Three charges in a plane: a lower bound from the local energy, built term by term

Particles 1, 2 and 3 move in the xy plane with masses 1, 2 and 2 and charges −1, −1 and 2, and their centre of mass is at rest. The distances of 1 and 2 from 3 are a and b, and from each other u. Throughout, ∇² stands for Σ∇ᵢ²/mᵢ and ∇f·∇g for Σ∇ᵢf·∇ᵢg/mᵢ, summed over the moving particles. E is the ground-state energy. In units with ħ = 1, in which the Coulomb energy of unit charges at unit distance is 1,
  H = −∇²/2 + V, with V = −2/a − 2/b + 1/u.
A large variational calculation gives E ≈ −10.1715 (computed), and the continuum starts at −8. The task is to prove a lower bound without a basis set.

The configurations are |a − b| ≤ u ≤ a + b. The cosines of the triangle's angles at 1, 2 and 3 are c₁ = (a² + u² − b²)/(2au), c₂ = (b² + u² − a²)/(2bu) and c = (a² + b² − u²)/(2ab). The lowest state is unique and has no nodes, so it is a function of a, b and u. With Δ = ∇²,
  |∇a|² = 3/2, |∇b|² = 1, |∇u|² = 3/2, ∇a·∇b = c/2, ∇a·∇u = c₁, ∇b·∇u = c₂/2, Δa = 3/(2a), Δb = 1/b, Δu = 3/(2u).

The local energy of φ = exp(−S) is
  W = Hφ/φ = V + ΔS/2 − |∇S|²/2.
For any state ψ of this form, integration by parts gives ⟨ψ|H − W|ψ⟩ = ∫|∇ψ − ψ∇φ/φ|²/2 ≥ 0, so E ≥ inf W (Barta's inequality). Here S must be finite inside the region. It may have cusps, but no kink across a surface, which would add a delta function to W. W is concave in the coefficients of S, so optimizing them is a convex problem with one constraint for each configuration, and only a few constraints are active. Adding a multiple of f to S changes W at the rate Δf/2 − ∇S·∇f. It can raise the best bound by at most its coefficient times the sum of these rates, weighted by the active constraints' Lagrange multipliers. Limits are for ε → 0⁺. Where W diverges, the constraint is that its leading coefficient is not negative, and the rates are those of that coefficient. The rates use the printed coefficients. Multipliers and optimized values are only computed. The multipliers add up to 1, apart from those where W diverges, and negligible ones are left out. “Proved” means that W ≥ the bound, with its denominators cleared, was verified rigorously for all configurations by Bernstein subdivision. Proved bounds are rounded down, and the gaps and their percentages come from the bounds and E as printed.

Start with S = αa + βb + γu, for which
  W = (3α − 8)/(4a) + (β − 4)/(2b) + (3γ + 4)/(4u) − 3α²/4 − β²/2 − 3γ²/4 − αβc/2 − αγc₁ − βγc₂/2.
With γ = 0, β = 4 and α = 2.7, E ≥ −18.9 is proved, which leaves a gap of 8.7 to the computed E.
At the optimum, the active constraints are:
  (1) a = 1/ε + 0.5, b = 0.5, u = 1/ε (particle 1 far away, in line on the same side of 3): W → −3α²/4 − αβ/2 − αγ − β²/2 + βγ/2 − 3γ²/4 + β − 4, multiplier 0.5
  (2) a = 0.5, b = 1/ε + 0.5, u = 1/ε (particle 2 far away, in line on the same side of 3): W → −3α²/4 − αβ/2 + αγ − β²/2 − βγ/2 − 3γ²/4 + 3α/2 − 4, multiplier 0.5
  (3) a = 0.5 + ε, b = ε, u = 0.5 (particle 2 at 3, in line on the same side of 3): εW → β/2 − 2, multiplier 9.7
  (4) a = ε, b = 0.5 + ε, u = 0.5 (particle 1 at 3, in line on the same side of 3): εW → 3α/4 − 2, multiplier 7
Constraint (1) lies on a = 1/ε + ℓ, b = ℓ, u = 1/ε for some ℓ, where
  W → (β − 4)/(2ℓ) − (0.5α + β − 0.5γ)²/2 − 5(α + γ)²/8.

Each new term comes from a scan of simple ones, with constants sized from the variational wave function. Every candidate in turn is added, with all the coefficients roughly optimized, and one is picked by how much of the gap it closes, with a penalty for a long Δf. The other candidates shown are sampled afterwards, favouring those that gain, but leaving out any that beat it or nearly tie. Pairs of the candidates shown are tried too, though some may be skipped. A pair is kept only if it looks clearly better than those tried that include the term picked and have no tiny coefficient. The search also tries dropping a term that it added earlier, or changing any constant in it. These tries are reported only when they are adopted.

Round 1. About 180 candidates are tried for a term δf, including these:
  f = ln(1 + b + u), Δf = 1/(b(1 + b + u)) + 3/(2u(1 + b + u)) − (5 + 2c₂)/(2(1 + b + u)²).
  f = b²/(a + u), Δf = 4/(a + u) − 3b²/(2a(a + u)²) − 3b²/(2u(a + u)²) − 2b(c + c₂)/(a + u)² + 2b²(3 + 2c₁)/(a + u)³.
  f = ab/(a + b), Δf = (2a⁴ − ab³ − 2abu² + 3b⁴)/(2ab(a + b)³).
  f = ln(0.2 + (u − a)²), Δf = −3(u − a)/(a(0.2 + (u − a)²)) + 3(u − a)/(u(0.2 + (u − a)²)) + 2(3 − 2c₁)/(0.2 + (u − a)²) + 4(2c₁ − 3)(u − a)²/(0.2 + (u − a)²)².
  f = ln(3 + b + u), Δf = 1/(b(3 + b + u)) + 3/(2u(3 + b + u)) − (5 + 2c₂)/(2(3 + b + u)²).
  f = ln(0.3 + a − b + u), Δf = 3/(2a(0.3 + a − b + u)) − 1/(b(0.3 + a − b + u)) + 3/(2u(0.3 + a − b + u)) − (4 − c + 2c₁ − c₂)/(0.3 + a − b + u)².
With all the coefficients optimized again:
  f | rates at (1), (2), (3), (4) | weighted sum | best δ | bound
  ln(1 + b + u) | 0, 0, 0.33, 0 | 3.2 | no gain (meaning under about 1% of what is left to gain)
  b²/(a + u) | 0, −6.9, 0, −0.75 | −8.7 | −0.24 | −17.8
  ab/(a + b) | −4.4, −4.6, 0.5, 0.75 | 5.6 | 0.65 | −16.3
  ln(0.2 + (u − a)²) | −12, 0, 0, −1.7 | −18 | no gain
  ln(3 + b + u) | 0, 0, 0.14, 0 | 1.4 | no gain
  ln(0.3 + a − b + u) | 0, 5, −0.38, 2.5 | 16 | 0.13 | −18.5
Keep ab/(a + b), so that S = αa + βb + γu + δab/(a + b).
With δ = 0.6, γ = 0.8, β = 3.4 and α = 2.14, E ≥ −16.4 is proved, which leaves a gap of 6.2.
At the optimum, the active constraints are:
  (1) a = 1/ε² + 1/ε, b = 1/ε, u = 1/ε² (both far away, in line on the same side of 3): W → −3α²/4 − αβ/2 − αγ − αδ/2 − β²/2 + βγ/2 − βδ − 3γ²/4 + γδ/2 − δ²/2, multiplier 1
  (2) a = 1/ε + ε, b = ε, u = 1/ε (particle 2 at 3, particle 1 far away, in line on the same side of 3): εW → β/2 + δ/2 − 2, multiplier 5.6
  (3) a = 0.326ε, b = ε, u = 1.326ε (both at 3, in line on opposite sides of 3): the coefficient of 1/ε in W, multiplier 2.6
  (4) a = ε, b = 0.02ε, u = 1.02ε (both at 3, in line on opposite sides of 3): the coefficient of 1/ε in W, multiplier 0.019

Round 2. About 180 candidates are tried for a term ηf, including these:
  f = ln(0.2 + (u − a)²).
  f = u²/(a + b), Δf = 6/(a + b) − 3u²/(2a(a + b)²) − u²/(b(a + b)²) − 2u(2c₁ + c₂)/(a + b)² + u²(5 + 2c)/(a + b)³.
  f = ln(0.3 + a + b), Δf = 3/(2a(0.3 + a + b)) + 1/(b(0.3 + a + b)) − (5 + 2c)/(2(0.3 + a + b)²).
  f = u²/(0.3 + a + b), Δf = 6/(0.3 + a + b) − 3u²/(2a(0.3 + a + b)²) − u²/(b(0.3 + a + b)²) − 2u(2c₁ + c₂)/(0.3 + a + b)² + u²(5 + 2c)/(0.3 + a + b)³.
With all the coefficients optimized again:
  f | rates at (1), (2), (3), (4) | weighted sum | best η | bound
  ln(0.2 + (u − a)²) | 0, 0, 0, 0 | 0 | no gain
  u²/(a + b) | 8, −0.5, −1.67, −24.3 | 0.40 | no gain
  ln(0.3 + a + b) | 0, 0, 9.3, 86 | 26 | 0.29 | −13.6
  u²/(0.3 + a + b) | 8, −0.5, 0, 0 | 5.2 | 0.17 | −15.6
Keep ln(0.3 + a + b), so that S = αa + βb + γu + δab/(a + b) + η ln(0.3 + a + b).
With η = 0.3, δ = 1.3, γ = 1, β = 2.8 and α = 1.4, E ≥ −13.8 is proved, which leaves a gap of 3.6.
At the optimum, the active constraints are:
  (1) a = 0.672, b = 0.083, u = 0.589 (in line on the same side of 3): multiplier 0.526
  (2) a = 0.091, b = 0.683, u = 0.592 (in line on the same side of 3): multiplier 0.28
  (3) a = 0.08, b = 0.1, u = 0.18 (in line on opposite sides of 3): multiplier 0.19
  (4) a = 0.09, b = 0.51, u = 0.46 (52° apart as seen from 3): multiplier 0.004

Round 3. About 170 candidates are tried for a term ζf, including these:
  f = (b − u)/(0.5 + a), Δf = 1/(b(0.5 + a)) − 3/(2u(0.5 + a)) − 3(b − u)/(2a(0.5 + a)²) + (2c₁ − c)/(0.5 + a)² + 3(b − u)/(0.5 + a)³.
  f = b²/(0.3 + a + u), Δf = 4/(0.3 + a + u) − 3b²/(2a(0.3 + a + u)²) − 3b²/(2u(0.3 + a + u)²) − 2b(c + c₂)/(0.3 + a + u)² + 2b²(3 + 2c₁)/(0.3 + a + u)³.
  f = (a − b)²/(0.2 + u), Δf = 3(a − b)/(a(0.2 + u)) − 2(a − b)/(b(0.2 + u)) + (5 − 2c)/(0.2 + u) − 3(a − b)²/(2u(0.2 + u)²) + 2(a − b)(c₂ − 2c₁)/(0.2 + u)² + 3(a − b)²/(0.2 + u)³.
  f = ln(1 + a − b + u), Δf = 3/(2a(1 + a − b + u)) − 1/(b(1 + a − b + u)) + 3/(2u(1 + a − b + u)) − (4 − c + 2c₁ − c₂)/(1 + a − b + u)².
  f = ab/(a + b + u), Δf = (a⁴ − 2a³b + 2a³u + 2a²u² − 4ab³ − 2abu² + 2b⁴ + 3b³u + 2b²u² − u⁴)/(2abu(a + b + u)²).
With all the coefficients optimized again:
  f | rates at (1), (2), (3), (4) | weighted sum | best ζ | bound
  (b − u)/(0.5 + a) | −0.54, −13, 12, −8.2 | −1.7 | −0.10 | −13.5
  b²/(0.3 + a + u) | 0.83, −8.0, 2.6, −4.6 | −1.3 | −0.14 | −13.6
  (a − b)²/(0.2 + u) | −9.0, −12, 8.9, −7.4 | −6.4 | −0.33 | −12.1
  ln(1 + a − b + u) | −3.4, 8.8, 0.31, 6.3 | 0.76 | 0.44 | −13.5
  ab/(a + b + u) | 0.59, 1.5, −0.67, 1.3 | 0.61 | 3.3 | −12.6
Keep (a − b)²/(0.2 + u), so that S = αa + βb + γu + δab/(a + b) + η ln(0.3 + a + b) + ζ(a − b)²/(0.2 + u).
With ζ = −0.33, η = 0.15, δ = 0.3, γ = 0.5, β = 3.2 and α = 1.9, E ≥ −12.21 is proved, which leaves a gap of 2.0.
At the optimum, the active constraints are:
  (1) a = 0.392, b = 0.097, u = 0.359 (63° apart as seen from 3): multiplier 0.71
  (2) a = 0.114, b = 0.269, u = 0.275 (81° apart as seen from 3): multiplier 0.26
  (3) a = 1/ε, b = 1/ε² + 1/ε, u = 1/ε² (both far away, in line on the same side of 3): multiplier 0.03
  (4) a = ε², b = ε + ε², u = ε (both at 3, in line on the same side of 3): ε²W → 3α/4 + 3δ/4 + 5η/2 − 2, multiplier 1.3

Round 4. About 170 candidates are tried for a term κf, including these:
  f = (u − a)²/(1 + b)², Δf = −3(u − a)/(a(1 + b)²) + 3(u − a)/(u(1 + b)²) + 2(3 − 2c₁)/(1 + b)² − 2(u − a)²/(b(1 + b)³) + 4(c − c₂)(u − a)/(1 + b)³ + 6(u − a)²/(1 + b)⁴.
  f = u²/(0.5 + u), Δf = 6/(0.5 + u) − 15u/(2(0.5 + u)²) + 3u²/(0.5 + u)³.
  f = ln(1 + a − b + u).
  f = b²/(a + u).
  f = (a − b)²/(2 + u), Δf = 3(a − b)/(a(2 + u)) − 2(a − b)/(b(2 + u)) + (5 − 2c)/(2 + u) − 3(a − b)²/(2u(2 + u)²) + 2(a − b)(c₂ − 2c₁)/(2 + u)² + 3(a − b)²/(2 + u)³.
  f = bu/(0.5 + a + b + u).
With all the coefficients optimized again:
  f | rates at (1), (2), (3), (4) | weighted sum | best κ | bound
  (u − a)²/(1 + b)² | 0.73, 0.97, 0, 0 | 0.77 | 0.32 | −11.95
  u²/(0.5 + u) | 0.55, 0.69, 0.35, 0 | 0.58 | 1.5 | −11.31
  ln(1 + a − b + u) | −2.9, 2.3, 0, 0.75 | −0.49 | −0.31 | −12.05
  b²/(a + u) | 1.7, 1.4, −4.4, −0.75 | 0.46 | no gain
  (a − b)²/(2 + u) | −0.0022, 0.44, 0.35, 0 | 0.12 | no gain
  bu/(0.5 + a + b + u) | −0.081, −0.60, 0.17, 0 | −0.21 | −0.35 | −12.07
Keep u²/(0.5 + u), so that S = αa + βb + γu + δab/(a + b) + η ln(0.3 + a + b) + ζ(a − b)²/(0.2 + u) + κu²/(0.5 + u).
With κ = 1.5, ζ = −0.45, η = 0.27, δ = −0.04, γ = −0.8, β = 3.17 and α = 1.82, E ≥ −11.36 is proved, which leaves a gap of 1.2.
At the optimum, the active constraints are:
  (1) a = 0.584, b = 0.149, u = 0.543 (67° apart as seen from 3): multiplier 0.53
  (2) a = 1/ε², b = 1/ε, u = 1/ε² + 1/ε (both far away, in line on opposite sides of 3): multiplier 0.16
  (3) a = 0.185, b = 0.037, u = 0.148 (in line on the same side of 3): multiplier 0.16
  (4) a = 0.127, b = 0.237, u = 0.224 (68° apart as seen from 3): multiplier 0.15
  (5) a = ε, b = 1/ε + ε, u = 1/ε (particle 1 at 3, particle 2 far away, in line on the same side of 3): εW → 3α/4 + 3δ/4 − 3ζ/2 − 2, multiplier 0.96
  (6) a = ε², b = ε + ε², u = ε (both at 3, in line on the same side of 3): ε²W → 3α/4 + 3δ/4 + 5η/2 − 2, multiplier 0.57

Round 5. The term ab/(a + b) now adds little, as the others alone can reach −11.31.
Drop it, so that S = αa + βb + γu + η ln(0.3 + a + b) + ζ(a − b)²/(0.2 + u) + κu²/(0.5 + u).
With κ = 1.5, ζ = −0.44, η = 0.27, γ = −0.77, β = 3.14 and α = 1.8, E ≥ −11.36 is proved, which leaves a gap of 1.2.
At the optimum, the active constraints are:
  (1) a = 0.608, b = 0.148, u = 0.568 (67° apart as seen from 3): multiplier 0.5
  (2) a = 0.112, b = 0.238, u = 0.222 (68° apart as seen from 3): multiplier 0.18
  (3) a = 1/ε², b = 1/ε, u = 1/ε² + 1/ε (both far away, in line on opposite sides of 3): multiplier 0.16
  (4) a = 0.185, b = 0.036, u = 0.149 (in line on the same side of 3): multiplier 0.16
  (5) a = ε, b = 1/ε + ε, u = 1/ε (particle 1 at 3, particle 2 far away, in line on the same side of 3): εW → 3α/4 − 3ζ/2 − 2, multiplier 0.83
  (6) a = ε², b = ε + ε², u = ε (both at 3, in line on the same side of 3): ε²W → 3α/4 + 5η/2 − 2, multiplier 0.46

Round 6. About 170 candidates are tried for a term δf, including these:
  f = (u − a)²/(3 + a + u), Δf = −3(u − a)/(a(3 + a + u)) + 3(u − a)/(u(3 + a + u)) + 2(3 − 2c₁)/(3 + a + u) − 3(u − a)²/(2a(3 + a + u)²) − 3(u − a)²/(2u(3 + a + u)²) + 2(3 + 2c₁)(u − a)²/(3 + a + u)³.
  f = u²/(0.3 + a + b)², Δf = 6/(0.3 + a + b)² − 3u²/(a(0.3 + a + b)³) − 2u²/(b(0.3 + a + b)³) − 4u(2c₁ + c₂)/(0.3 + a + b)³ + 3u²(5 + 2c)/(0.3 + a + b)⁴.
  f = ln(1 + a − b + u).
  f = (u − a)²/(1 + a + u), Δf = −3(u − a)/(a(1 + a + u)) + 3(u − a)/(u(1 + a + u)) + 2(3 − 2c₁)/(1 + a + u) − 3(u − a)²/(2a(1 + a + u)²) − 3(u − a)²/(2u(1 + a + u)²) + 2(3 + 2c₁)(u − a)²/(1 + a + u)³.
  f = ln(0.5 + a + b + u), Δf = 3/(2a(0.5 + a + b + u)) + 1/(b(0.5 + a + b + u)) + 3/(2u(0.5 + a + b + u)) − (4 + c + 2c₁ + c₂)/(0.5 + a + b + u)².
With all the coefficients optimized again:
  f | rates at (1), (2), (3), (4), (5), (6) | weighted sum | best δ | bound
  (u − a)²/(3 + a + u) | 0.22, 0.78, 0, 0.17, −2.3, 0 | −1.6 | −0.015 | −11.30
  u²/(0.3 + a + b)² | 2.9, 5.6, 0, 9.8, 0, 0 | 4.0 | 0.11 | −10.96
  ln(1 + a − b + u) | −1.8, 3.9, 0, −5.2, 0.75, 0.75 | −0.063 | no gain
  (u − a)²/(1 + a + u) | 0.43, 2.0, 0, 0.42, −2.3, 0 | −1.3 | no gain
  ln(0.5 + a + b + u) | −3.0, −0.26, 0, 11, 0, 1.5 | 0.90 | 0.27 | −11.11
Keep u²/(0.3 + a + b)², so that S = αa + βb + γu + η ln(0.3 + a + b) + ζ(a − b)²/(0.2 + u) + κu²/(0.5 + u) + δu²/(0.3 + a + b)².
With δ = 0.11, κ = 1.6, ζ = −0.45, η = 0.26, γ = −1.01, β = 3.18 and α = 1.83, E ≥ −11 is proved, which leaves a gap of 0.83.

In all, S = 1.83a + 3.18b − 1.01u + 0.26 ln(0.3 + a + b) − 0.45(a − b)²/(0.2 + u) + 1.6u²/(0.5 + u) + 0.11u²/(0.3 + a + b)²
gives E ≥ −11. The gap is 9.5% of the first one, and 38% of the binding energy. Optimized, all the terms give −10.96, and leaving out one that was added earlier would give:
  without ln(0.3 + a + b): −18.7
  without (a − b)²/(0.2 + u): −18.7
  without u²/(0.5 + u): −11.93